Proving the ground-state spin of a seven-site cluster with 11 bonds as the repulsion varies

The seven sites have one orbital each, and the 11 bonds are 1–2–3–4–5–6, 1–4, 1–6, 2–5, 2–7, 3–6 and 3–7. The Hamiltonian is H = −t Σ hᵢⱼ + U Σ nᵢ↑nᵢ↓, where hᵢⱼ = Σσ (c†ᵢσ cⱼσ + h.c.) hops along a bond. Here t = −1, so energies are in units of |t|.

E(S) is the finite model's lowest energy with seven electrons and total spin S. Which spin is lowest at each point of 1 ≤ U ≤ 3?

Lower bounds are rounded down, intervals where the spin is proved are rounded inwards, and those that contain a crossing outwards. Percentages come from the printed intervals.

The one-electron levels are −3, −1.236, 0 (three times), 1 and 3.236, so seven free electrons leave an open shell, with three in the three orbitals at 0. Values on a grid prove nothing in between, but each E is a minimum of functions linear in U, and so is concave. It therefore lies above the chord through any two lower bounds, between their points, and below the straight line ⟨H(U)⟩ of any one trial state, whose slope is that state's number of doubly occupied sites. The lower bounds below come from verified Cholesky factorizations (the numbers of multiplets are 784 for S = 1/2 and 392 for S = 3/2; 1.3 s in all), and the lines from the lowest state at each point, rounded upwards.

U | E(1/2) ≥ | line above E(1/2) | E(3/2) ≥ | line above E(3/2) | other spins ≥
1 | −7.1548 | −8.3545 + 1.1998U | −7.1854 | −8.398 + 1.2127U | −5.4118
1.5 | −6.5824 | −8.2187 + 1.091U | −6.5982 | −8.3022 + 1.1361U | −5.0187
1.8 | −6.2645 | −8.1153 + 1.0283U | −6.2643 | −8.2252 + 1.0895U | −4.7900
2 | −6.0630 | −8.0381 + 0.9876U | −6.0496 | −8.1657 + 1.0582U | −4.6408
3 | −5.1718 | −7.5692 + 0.7992U | −5.0702 | −7.7714 + 0.9005U | −3.9391

The lines above E(1/2) from U = 2 and 3 meet at U ≈ 2.4889, at a height of −5.5801. The nearest rival chord, under E(3/2), is at −5.5708 there and clears both ends too, so S = 1/2 on that whole interval. Between U = 1.5 and 1.8, the chord under E(1/2) minus the line −8.3022 + 1.1361U above E(3/2) goes from 0.01565 to −0.00728, which gives S = 3/2 from 1.5 up to 1.704. Between U = 2 and 1.8, the chord under E(3/2) minus the line −8.0381 + 0.9876U above E(1/2) goes from 0.0133 to −0.00388, which gives S = 1/2 from 2 down to 1.846. The points were chosen one at a time, each near the middle of a long stretch that was still open. Using every interval's chords and the lines from its two ends, they decide this much:

point added | proved | share of the range left open
1 and 3 | S = 3/2 on (1, 1.13); S = 1/2 on (2.61, 3) | 74%
2 | S = 3/2 on (1, 1.25); S = 1/2 on (1.92, 3) | 34%
1.5 | S = 3/2 on (1, 1.66); S = 1/2 on (1.88, 3) | 11%
1.8 | S = 3/2 on (1, 1.786); S = 1/2 on (1.8, 3) | 0.70%

The quartet and the doublet cross somewhere in 1.786 ≤ U ≤ 1.800. At U = 1.8 their lines' slopes are 1.0895 and 1.0283, so raising U favours the doublet.